Quantum Max Cut on a graph with 13 vertices and 21 edges

On 13 qubits, hᵢⱼ = (1 − SWAPᵢⱼ)/2 projects on a singlet. Bound the top eigenvalue λ of Σ hᵢⱼ over the 21 edges 1–2, 1–10, 2–3, 3–4, 3–6, 4–5, 4–8, 5–6, 5–7, 6–7, 6–12, 7–8, 7–11, 8–9, 8–12, 9–10, 9–13, 10–11, 11–12, 11–13, 12–13.

Bounds are rounded outwards (lower ones down, upper ones up). Percentages come from the printed bounds, and the share of λ that the matching achieves is rounded down.

Any state's score bounds λ from below. A maximum cut, {1,3,5,6,8,11,13} | {2,4,7,9,10,12}, misses 3–6, 5–6, 9–10, 11–13, and scores 17/2 as a product state. Singlets on the matching 2–3, 4–8, 5–7, 6–12, 9–13, 10–11 leave 1/4 on the other edges, and score 6 + 15/4 = 9.75.

From above, a star of d edges has Σh ≤ (d+1)/2, so the positive parts of 2⟨h⟩ − 1 form a fractional matching. Its dual, yᵢ + yⱼ ≥ 1 with y = 1/2 on every vertex, gives λ ≤ (21 + 6.5)/2 = 13.75.

Squares of Hermitian operators are nonnegative, and expand by h² = h and {hᵢⱼ, hᵢₖ} = (hᵢⱼ + hᵢₖ − hⱼₖ)/2. Images are under (1 2)(3 10)(4 9)(5 13)(6 11)(7 12).
  (3 − 2(h₁,₂ + h₁,₁₀))² = 9 − 6(h₁,₂ + h₁,₁₀) − 2h₂,₁₀, weight 25, 2 images
  (5 − 2(h₃,₄ + h₄,₈) − 3h₄,₅)² = 25 − 11(h₃,₄ + h₄,₈) − 15h₄,₅ − 3(h₃,₅ + h₅,₈) − 2h₃,₈, weight 17, 2 images
  (2 − (h₄,₅ + h₅,₆ + h₅,₇))² = 4 − 2(h₄,₅ + h₅,₆ + h₅,₇) − 0.5(h₄,₆ + h₄,₇ + h₆,₇), weight 22, 2 images
  (8 − 4(h₃,₆ + h₆,₁₂) − 3h₅,₆ − 2h₆,₇)² = 64 − 30(h₃,₆ + h₆,₁₂) − 24h₅,₆ − 17h₆,₇ − 6(h₃,₅ + h₅,₁₂) − 4(h₃,₇ + h₇,₁₂) − 8h₃,₁₂ − 3h₅,₇, weight 5, 2 images
  (8 − 3h₅,₇ − 2h₆,₇ − 4(h₇,₈ + h₇,₁₁))² = 64 − 24h₅,₇ − 17h₆,₇ − 30(h₇,₈ + h₇,₁₁) − 3h₅,₆ − 6(h₅,₈ + h₅,₁₁) − 4(h₆,₈ + h₆,₁₁) − 8h₈,₁₁, weight 5, 2 images
  (6 − 2(h₄,₈ + h₈,₉) − 3(h₇,₈ + h₈,₁₂))² = 36 − 12(h₄,₈ + h₈,₉) − 16.5(h₇,₈ + h₈,₁₂) − 3(h₄,₇ + h₄,₁₂ + h₇,₉ + h₉,₁₂) − 2h₄,₉ − 4.5h₇,₁₂, weight 9
  (5 − 3(h₁,₁₀ + h₁₀,₁₁) − 2h₉,₁₀)² = 25 − 13.5(h₁,₁₀ + h₁₀,₁₁) − 10h₉,₁₀ − 3(h₁,₉ + h₉,₁₁) − 4.5h₁,₁₁, weight 11, 2 images
  (3 − 2(h₅,₆ + h₅,₇ + h₆,₇))² = 9 − 6(h₅,₆ + h₅,₇ + h₆,₇), weight 20, 2 images
The weighted sum is ≥ 0, with constant 2×25×9 + 2×17×25 + 2×22×4 + 2×5×64 + 2×5×64 + 9×36 + 2×11×25 + 2×20×9 = 3990. Dropping non-edges, each coefficient of −h should reach 299:
  1–2: 2×25×6 = 300
  1–10, 2–3: 25×6 + 11×13.5 = 298.5, short by 0.5 each
  3–4, 9–10: 17×11 + 11×10 = 297, short by 2 each
  3–6, 10–11: 5×30 + 11×13.5 = 298.5, short by 0.5 each
  4–5, 9–13: 17×15 + 22×2 = 299
  4–8, 8–9: 17×11 + 9×12 = 295, short by 4 each
  5–6, 11–13: 22×2 + 5×24 + 5×3 + 20×6 = 299
  5–7, 12–13: 22×2 + 5×3 + 5×24 + 20×6 = 299
  6–7, 11–12: 22×0.5 + 2×5×17 + 20×6 = 301
  6–12, 7–11: 2×5×30 = 300
  7–8, 8–12: 5×30 + 9×16.5 = 298.5, short by 0.5 each
Since h ≤ 1, λ ≤ (3990 + 15)/299 < 13.3947.

Diagonalization certifies 11.8593 ≤ λ ≤ 11.8594. Measured from the lower end, the stars are 16% off and these squares 13%. At level k of a hierarchy, a semidefinite program finds the best sum of squares of degree-k polynomials in Paulis or swaps:
  Pauli level 1 (42 moments): λ ≤ 17.1383, 45% off
  swap level 1 (1137 moments, 0.5 s): λ ≤ 12.4543, 5.0% off
  Pauli level 2 (1137 moments, 1 s): λ ≤ 12.1895, 2.8% off

Uncertified ⟨h⟩ at swap level 1 (in brackets, the top eigenstate), for one edge of each symmetry class: 0.73 (0.85) on 1–2, 0.68 (0.51) on 1–10, 0.57 (0.55) on 3–4, 0.63 (0.70) on 3–6, 0.77 (0.78) on 4–5, 0.54 (0.47) on 4–8, 0.46 (0.53) on 5–6, 0.53 (0.43) on 5–7, 0.43 (0.38) on 6–7, 0.65 (0.50) on 6–12, 0.61 (0.66) on 7–8. The relaxation puts 24.300 on the 78 pairs within {1…13}, where a total spin ≥ 1/2 allows (13 − 1)(13 + 3)/8 = 24. That constraint alone gives 12.3786, closing 13% of the gap.

By the printed squares alone, the matching achieves 9.75/13.3947 ≥ 72.7% of λ. With an integral matching the star formula would read (21 + 6)/2 = 13.5, and the squares prove that too.